Casimir bounds for Ni₁₂Fe₄ as a 16-site fragment of the simple cubic lattice

Sites 1…5, 7, 10, 12…16 are Ni²⁺ (s = 1); sites 6, 8, 9, 11 are Fe³⁺ (s = 5/2). H = Σ J Sᵢ·Sⱼ over 21 bonds (model values, cm⁻¹):
J = 60 on 6–9, 8–11
J = 40 on 2–6, 3–11, 5–6, 6–7, 6–14, 7–8, 9–10, 10–11, 11–12, 11–15
J = −4 on 1–2, 1–5, 3–4, 4–12, 5–13, 7–10, 12–16, 13–14, 15–16
Bound E₀, the lowest of its 6.9×10⁸ energies, by splitting H into solvable pieces.

Bounds, including those in the coupled state's steps, are rounded outwards (lower ones down, upper ones up). Gaps, the slack and its shares come from the printed numbers.

If H is a sum of pieces, E₀ is at least the sum of their lowest eigenvalues. S(A) sums the spins on the sites A, so S(A)² = Σ s(s+1) + 2Σ Sᵢ·Sⱼ. Two such spins of sizes a and b, coupled to c (written a ⊗ b → c), have S(A)·S(B) = [c(c+1) − a(a+1) − b(b+1)]/2. Images are under the 8 symmetries generated by (3 15)(4 16) and (1 4)(2 3)(5 12)(6 11)(7 10)(8 9)(13 16)(14 15).

Minimizing each bond, E₀ ≥ −9×4×1×1 − 10×40×1×(5/2 + 1) − 2×60×(5/2)×(5/2 + 1) = −2486. That would need S₆·S(2,5,7,9,14) = −4×3.5 − 8.75 = −22.75, below its minimum −18.75.

A star is a site with some of its neighbours. A linear program shares the couplings among stars:
  40 S₆·S(2,5,7,9,14) ≥ −40×(5/2)×(13/2 + 1) = −750; likewise S₁₁·S(3,8,10,12,15)
  20 S₈·S(7,11) ≥ −20×(5/2)×(7/2 + 1) = −225; likewise S₉·S(6,10)
  −4 S₁·S₂ ≥ −4×1×1 = −4; likewise S₃·S₄, S₁₃·S₁₄ and S₁₅·S₁₆
  −4 S₁·S₅ ≥ −4×1×1 = −4; likewise S₄·S₁₂, S₅·S₁₃ and S₁₂·S₁₆
  20 S₇·S₈ ≥ −20×1×(5/2 + 1) = −70; likewise S₉·S₁₀
  −4 S₇·S₁₀ ≥ −4×1×1 = −4
Pairs in several pieces get their full J: 40 + 20 = 60 on 6–9; 2×20 = 40 on 7–8 (and pairs equivalent by symmetry). So E₀ ≥ −2×750 − 2×225 − 4×4 − 4×4 − 2×70 − 4 = −2126. Bicliques such as S(1,6)·S(2,5) gain nothing.

Any state's mean energy bounds E₀ from above. A collinear state with 3, 4, 6, 8, 10, 12, 15, 16 down frustrates 7–10 and gives −2×375 − 10×100 − 8×4 + 4 = −1778. In a coupled state Sᵢ acts as gᵢS(A) (projection theorem), with g = 1 at first. Joining A to B adds the energy K times the product S(A)·S(B), where K = Σ J gᵢgⱼ over the bonds between them:
  Align S(1,13) to 2: g = 1/2.
  Align S(2,5,7,9,14) to 13/2: g = 2/13 for s = 1 and 5/13 for s = 5/2.
  Align S(3,8,10,12,15) to 13/2: g = 2/13 for s = 1 and 5/13 for s = 5/2.
  Align S(4,16) to 2: g = 1/2.
  S(2,5,7,9,14) with S₆, 13/2 ⊗ 5/2 → 4: product (20 − 48.75 − 8.75)/2 = −18.75, K = 4×40×(2/13) + 60×(5/13) = 620/13, energy −11625/13; g scales by (48.75 − 18.75)/20 = 3/2 and −1/2.
  S(3,8,10,12,15) with S₁₁, 13/2 ⊗ 5/2 → 4: product (20 − 48.75 − 8.75)/2 = −18.75, K = 4×40×(2/13) + 60×(5/13) = 620/13, energy −11625/13; g scales by (48.75 − 18.75)/20 = 3/2 and −1/2.
  S(3,8,10,11,12,15) with S(4,16), 4 ⊗ 2 → 6: product (42 − 20 − 6)/2 = 8, K = −4×4×(3/13)×(1/2) = −24/13, energy −192/13; g scales by (20 + 8)/42 = 2/3 and 1/3.
  S(2,5,6,7,9,14) with S(3,4,8,10,11,12,15,16), 4 ⊗ 6 → 2: product (6 − 20 − 42)/2 = −28, K = 40×(3/13)×(5/13) − 4×(2/13)×(3/13) + 40×(2/13)×(15/26) = 1176/169, energy < −194.8; g scales by (20 − 28)/6 = −4/3 and 7/3.
  S(1,13) with S(2…12,14,15,16), 2 ⊗ 2 → 0: product (0 − 6 − 6)/2 = −6, K = −4×4×(−4/13)×(1/2) = 32/13, energy −192/13.
So E₀ ≤ −2×11625/13 − 2×192/13 − 194.8 = −2012.8, with S = 0.

method | certified E₀ | relative gap to −2045.8
21 bonds | ≥ −2486.0 | 22%
+ 78 stars | ≥ −2126.0 | 3.9%
+ 6 bicliques | ≥ −2126.0 | 3.9%
+ mixtures of S(A)², S(B)², S(A)·S(B) on pairs, ≤ 6 connected sites, stars or bicliques (0.3 s) | ≥ −2118.1 | 3.5%
SDP, ⟨O†O⟩ ≥ 0 for O linear in the spins (39 moments, <0.1 s) | ≥ −2779.4 | 36%
SDP, O quadratic (1640 moments, 3 s) | ≥ −2048.5 | 0.13%
collinear | ≤ −1778.0 | 13%
coupled | ≤ −2012.8 | 1.6%
matrix-product state (80 multiplets kept, S = 0, 1 s) | ≤ −2045.8 | 0

Uncertified ⟨Sᵢ·Sⱼ⟩, averaged over images, in the matrix-product state (coupled state in brackets): 0.91 (0.92) on 1–2, 0.91 (0.92) on 1–5, −2.84 (−2.88) on 2–6, −2.83 (−2.88) on 5–6, −2.58 (−2.88) on 6–7, −7.42 (−7.21) on 6–9, −3.02 (−2.49) on 7–8, −0.94 (−0.99) on 7–10. The last split's slack, −2045.8 + 2126 = 80.2, divides among its pieces by how far their means in that state (from unrounded correlations) exceed their minima:
piece | mean | minimum | share with images
20 S₈·S(7,11) | −208.9 | −225 | 40%
20 S₇·S₈ | −60.5 | −70 | 24%
40 S₆·S(2,5,7,9,14) | −740.9 | −750 | 23%
−4 S₇·S₁₀ | 3.8 | −4 | 10%
−4 S₁·S₂ | −3.64 | −4 | 2%
−4 S₁·S₅ | −3.65 | −4 | 2%
Rounding makes the shares total 101%.